Bounds on ground-state correlations in the Hubbard model on the two-leg ladder with flux π at n = 5/8

Spin-½ electrons move on an infinite one-dimensional lattice with sites A and B in each cell. Each cell's bonds, with the far end's cell offset in brackets, are of two types:
  α: A–A(1), with t = 1; B–B(1), with t = −1
  β (rungs): A–B, with t = 1.5
Each site has three bonds.

  H = −Σ_bonds t T_ij + Σ_sites U d_i,

with T_ij = Σ_σ (c†_iσ c_jσ + h.c.), n_i = n_i↑ + n_i↓ and d_i = n_i↑ n_i↓. Here U = 2. There are n = 5/8 electrons per site, or 5/4 per cell, and e is the ground-state energy per site. What can be proved about ⟨d(A0)⟩ and ⟨S(A0)·S(B0)⟩, with S_i the spin at i, and about other local means, in any ground state averaged over the translations and point symmetries of H? Sites are named by position, so B1 is site B of cell 1.

Bounds and proved ranges are rounded outwards (lower ends down, upper ends up), and a tiny safety margin can shift even round values. Percentages and ratios come from the printed numbers.

Averaging also over spin rotations changes none of the means bounded here. The state's expectation values (moments) have the given density, and obey four more kinds of constraint. Minimizing and maximizing a mean over all symmetric moments that do so is a semidefinite program, whose dual certifies the range. Symmetries may change signs of c, so within a type a hopping on a bond of opposite t counts with a minus sign.

Positivity: ⟨O†O⟩ ≥ 0 for every O on one bond, and for all linear combinations of the following. Operators are taken from windows: those of radius 0 to 3, counted in bonds, around the sites A0 B0 A1 hold 3, 7, 11 and 15 sites. The largest supplies c_i; b_i. That of radius 1 supplies S_i; {n_i, n_i²}; c_i c_i; c†_i c_j; c_i c_j; ñ_i c_j; S_i c_j; c†_i c_j c_j; S_i S_j. Here a pair i, j is a bond; ñ_i = n_i − 1; b_iσ = (2n_i,−σ − 1)c_iσ. Adjoints and all spin components are included. Positivity is also imposed for all O on the sites A0 B0 A1 B1. These involve 746 moments and give e ≥ −1.2950.

Energy: a ground state lies below every trial state. Uncorrelated sites, filled at random so as to minimize just the on-site terms, have energy 0. A Hartree–Fock state in a tripled cell (local spins up to 0.09, hardly any net spin) gives e ≤ −1.2249. Matrix-product states of bond dimension 16, 40 and 100 give e ≤ −1.2222, −1.2406 and −1.2523. So the moments' energy is held below −1.2523.

Stationarity: ⟨[H, O]⟩ = 0 for every number-conserving O. A search among O of low degree gave 18 independent equations with no new moments, raising the bound to −1.2941. Examples follow. We write P_ij = c†_i↑ c†_i↓ c_j↓ c_j↑ + h.c., X_ij = Σ_σ (c†_iσ c_jσ + h.c.) n_i,−σ, Y_ij = Σ_σ (c†_iσ c_jσ + h.c.)(n_i,−σ − n_j,−σ)², S_ij = ½ c†_i σ c_j + h.c. (σ being the Pauli matrices) and R_kij = c†_k↑ c†_k↓ (c_i↓ c_j↑ + c_j↓ c_i↑) + h.c.
O = Σ_σ n_i,−σ c†_iσ c_jσ − h.c., with i = A2, j = A1, gives after merging equivalent terms
  4⟨d(A1)⟩ − ⟨n(A1) n(A2)⟩ + 4⟨S(A1)·S(A2)⟩ + 2⟨P(A1,A2)⟩ + ⟨Y(A1,A2)⟩ + 1.5⟨X(A1,B2)⟩ + ⟨X(A0,A2)⟩ − 0.75⟨n(A2) T(A1,B2)⟩ + 3⟨S(A2)·S(A1,B2)⟩ + 1.5⟨R(A2,A1,B2)⟩ − 0.5⟨n(A2) T(A1,A3)⟩ + 2⟨S(A2)·S(A1,A3)⟩ + ⟨R(A2,A1,A3)⟩ = 0.
From the best trial state's unrounded means these terms are about 0.24020, −0.32581, −0.26252, 0.09140, 0.33546, 0.00417, 0.15076, 0.11929, −0.36210, 0.18578, −0.09180, −0.21450 and 0.12783, with sum −0.00184. Without stationarity, the moments found at the lowest and highest ⟨d(A0)⟩ make it −0.48 and 0.36.
O = Σ_σ n_i,−σ c†_iσ c_jσ − h.c., with i = B0, j = A0, gives after merging equivalent terms
  6⟨d(A0)⟩ − 1.5⟨n(A0) n(B0)⟩ + 6⟨S(A0)·S(B0)⟩ + 3⟨P(A0,B0)⟩ + ⟨Y(A0,B0)⟩ − 2⟨X(A0,B1)⟩ + ⟨n(B0) T(A0,B1)⟩ − 4⟨S(B0)·S(A0,B1)⟩ − 2⟨R(B0,A0,B1)⟩ = 0.
From the best trial state's unrounded means these terms are about 0.36, −0.43, −0.34, 0.15, 0.34, −0.01, 0.16, −0.48 and 0.25, which cancel to two decimals. Without stationarity, the moments found at the lowest and highest ⟨d(A0)⟩ make it −0.42 and 0.38.

Stability: the state is a ground state of H − μN for some chemical potential μ, so ⟨O†[H − μN, O]⟩ ≥ 0. This is imposed for linear combinations of one-site operators from the window of radius 1. Since μ is unknown, they have to conserve N. For Hermitian O it is the sum rule ⟨[O, [H, O]]⟩ ≥ 0:
  O = d(A0) gives 1.5⟨X(A0,B0)⟩ + 2⟨X(A0,A1)⟩ ≥ 0;
  O = n(A0) gives 1.5⟨T(A0,B0)⟩ + 2⟨T(A0,A1)⟩ ≥ 0.

The table has the proved ranges as constraints are added, and then as some are weakened again.
constraints | ⟨d(A0)⟩ | ⟨S(A0)·S(B0)⟩ | seconds
single bonds and energy | 0.0000 to 0.2499 | −0.458 to 0.123 | 0.1
positivity and energy | 0.0183 to 0.0883 | −0.149 to 0.032 | 5
+ stationarity | 0.0322 to 0.0809 | −0.135 to 0.005 | 5
+ stability | 0.0322 to 0.0809 | −0.135 to 0.005 | 5
all four, with the mean-field ceiling −1.2249 | 0.0278 to 0.0913 | −0.166 to 0.014 | 5
no energy ceiling | 0.0000 to 0.3126 | −0.298 to 0.157 | 4
no energy ceiling and no stability | 0.0000 to 0.3126 | −0.298 to 0.157 | 3
For ⟨d(A0)⟩, stationarity narrows the range by 30%. With no ceiling it is 6.4 times as wide. For ⟨S(A0)·S(B0)⟩, stationarity narrows the range by 23%. With no ceiling it is 3.3 times as wide.

With all constraints, the proved ranges are these, beside uncertified values.
mean | bonds apart | proved range | best trial state | mean field
⟨d(A0)⟩ | 0 | 0.0322 to 0.0809 | 0.0601 | 0.0898
⟨T(A0,B0)⟩ | 1 | 0.745 to 0.910 | 0.841 | 0.845
⟨T(A0,A1)⟩ | 1 | 0.652 to 0.826 | 0.742 | 0.771
⟨T(A0,A2)⟩ | 2 | 0.265 to 0.636 | 0.493 | 0.539
⟨S(A0)·S(B0)⟩ | 1 | −0.135 to 0.005 | −0.056 | −0.056
⟨S(A0)·S(A1)⟩ | 1 | −0.147 to 0.006 | −0.066 | −0.059
⟨S(A0)·S(B1)⟩ | 2 | −0.122 to 0.077 | −0.005 | −0.004
⟨S(A0)·S(A2)⟩ | 2 | −0.234 to 0.183 | −0.043 | −0.030
⟨S(A0)·S(A3)⟩ | 3 | −0.293 to 0.250 | 0.003 | 0.007
⟨S(A0)·S(B2)⟩ | 3 | −0.239 to 0.234 | −0.022 | −0.013
⟨n(A0) n(B0)⟩ | 1 | 0.195 to 0.387 | 0.289 | 0.290
⟨n(A0) n(A1)⟩ | 1 | 0.231 to 0.402 | 0.326 | 0.313
⟨n(A0) n(A2)⟩ | 2 | 0.225 to 0.523 | 0.366 | 0.351
⟨n(A0) n(B1)⟩ | 2 | 0.288 to 0.492 | 0.389 | 0.390
⟨P(A0,B0)⟩ | 1 | −0.003 to 0.103 | 0.052 | 0.077
⟨P(A0,A1)⟩ | 1 | −0.006 to 0.103 | 0.046 | 0.072

The sign of the spin correlation is left open for ⟨S(A0)·S(B0)⟩, ⟨S(A0)·S(A1)⟩, ⟨S(A0)·S(B1)⟩, ⟨S(A0)·S(A2)⟩, ⟨S(A0)·S(A3)⟩ and ⟨S(A0)·S(B2)⟩. The ranges exclude the mean-field value of ⟨d(A0)⟩. The energy itself is known to 3.3% of the 1.2523 gained over the uncorrelated sites: −1.2941 ≤ e ≤ −1.2523.